Heat-bath dynamics of binary sequences without 1100

Each site of an infinite chain holds 0 or 1. There may be no string 1100. A configuration's weight has a factor 2 for each 1. At rate 1 each site is redrawn given all the others. Bound the generator's gap Δ in equilibrium.

All bounds are rounded outwards (lower ones down, upper ones up). The percentage width comes from the printed bounds, as does the percentage after “at least”, which is rounded down.

Minus the generator is H = Σhᵢ, with projectors hᵢ = 1 − (conditional average over site i). In each context, with a dot for that site, the odds of 0:1 are
1:2 in 000·000 000·001 000·010 000·011 000·101 000·110 000·111 001·010 001·011 001·101 001·110 001·111 010·000 010·001 010·010 010·011 and 21 more
Elsewhere its value is forced.
The moves connect all fillings of 5 or more sites, so only constants are invariant.

H² is H plus anticommutators, and only nearby ones can be negative. They obey {hᵢ,hⱼ} ≥ −c(hᵢ + hⱼ), with c the largest canonical correlation below 1 between the two sites, given the rest. The leading cases at each distance, one for each nonzero value:
context | joint weights | c²
000··000 | [[1,2], [2,0]] | 4²/(3·2·3·2) = 4/9
001··010 | [[1,2], [0,4]] | 4²/(3·4·1·6) = 2/9
011··101 | [[0,1], [1,2]] | 1²/(1·3·1·3) = 1/9
000·1·010 | [[1,2], [0,4]] | 4²/(3·4·1·6) = 2/9
000·10·000 | [[1,2], [0,4]] | 4²/(3·4·1·6) = 2/9
So c ≤ 2/3, 0.472 and 0.472 at distances 1, 2 and 3: H² ≥ (1 − 2Σc)H has coefficient −2.22 and fails.

The transfer matrix on 000, 001, 010, 011, 100, 101, 110, 111 is [[1,2,0,0,0,0,0,0], [0,0,1,2,0,0,0,0], [0,0,0,0,1,2,0,0], [0,0,0,0,0,0,1,2], [1,2,0,0,0,0,0,0], [0,0,1,2,0,0,0,0], [0,0,0,0,0,2,0,0], [0,0,0,0,0,0,1,2]]. From x⁴(x⁴ − 3x³ + 4) = 0 its top eigenvalue is 2.822, with left vector (1, 2, 5.142, 10.28, 1.822, 12.51, 12.51, 25.02) and right (1, 0.9110, 1, 0.7854, 1, 0.9110, 0.6456, 0.7854). Unrounded, these give P(0000) = 0.006218, P(0001) = 0.011329, P(0010) = 0.012436, P(0011) = 0.019536, P(0100) = 0.031972, P(0101) = 0.058253, P(0110) = 0.041284, P(0111) = 0.100447, P(1000) = 0.011329, P(1001) = 0.020642, P(1010) = 0.077788, P(1011) = 0.122196, P(1101) = 0.141731, P(1110) = 0.100447, P(1111) = 0.244392.

Upper bounds. A test function Σₓe^(ikx)uₓ gives Δ ≤ f/S, its Dirichlet form over its variance, per site. Below, [w] is 1 where the string w occurs and 0 elsewhere. For u = [10] at k = π, f sums probability × rate × |change|² over one direction of each move that contributes: 00(1→0)0 0.01244 × 1/3 × 1; 010(1→0)0 0.02266 × 1/3 × 1; 1(1→0)1 0.3448 × 1/3 × 1; 01(1→0)0 0.04128 × 1/3 × 4. S is the Fourier sum of the covariances at all distances, and both come from unrounded values. The best few distinct bounds from each length of string, with k the best multiple of π/2 or π/3 for each u:
u | mean | covariance at distance 0, 1, … | k | S | f | Δ ≤
[0] | 0.281 | 0.202, −0.0297, 0.0285 | π | 0.2914 | 0.1588 | 0.545
[01] | 0.232 | 0.178, −0.0538, 0.00445 | π | 0.2730 | 0.2002 | 0.734
[10] | 0.232 | 0.178, −0.0538, 0.0240 | π | 0.3465 | 0.1817 | 0.525
[101] | 0.200 | 0.160, −0.0400, 0.0102 | π | 0.2640 | 0.1654 | 0.627
[110] | 0.142 | 0.122, −0.0201, −0.0201 | π | 0.1096 | 0.08660 | 0.791
[1101] | 0.142 | 0.122, −0.0201, −0.0201, 0.00514 | π | 0.1096 | 0.08660 | 0.791
Optimizing u on 4, 5, 6, 7, 9 sites (7, 13, 24, 44, 149 parameters, 0.2 s) gives Δ ≤ 0.442, 0.440, 0.438, 0.436, 0.436 at k = π.

Lower bounds. Let εₘ be the least nonzero level of m consecutive terms with the worst fixed boundary. Terms more than 3 apart commute, so their products are ≥ 0, and ‖h‖ ≤ 1. Squaring the block and adding its translates, as Knabe did, then gives Δ ≥ (mεₘ − 3²)/(m − 3), which no length below makes positive. A semidefinite program also finds a γ for which H² − γH splits into positive m-term pieces and positive distant products, so Δ ≥ γ.
m | largest matrix | εₘ ≥ | that boundary | unknowns in the program | γ | seconds
4 | 15 | 0.0769 | 001…000 | 785 | 0.264 | 0.7
5 | 28 | 0.0492 | 011…000 | 2926 | 0.387 | 7
6 | 52 | 0.0594 | 011…000 | – | not run | 0.05
7 | 96 | 0.0635 | 011…000 | – | not run | 0.1
8 | 177 | 0.0674 | 011…000 | – | not run | 0.6

So 0.387 ≤ Δ ≤ 0.436, a width of 11% of the upper bound. The level ε₈ ≤ 0.0675, with <1, <1, 1, 9, 6, 19, 38, 27% of its energy on successive terms (averaged over its degenerate states), lies at least 82% below Δ: the ends put it inside the bulk gap.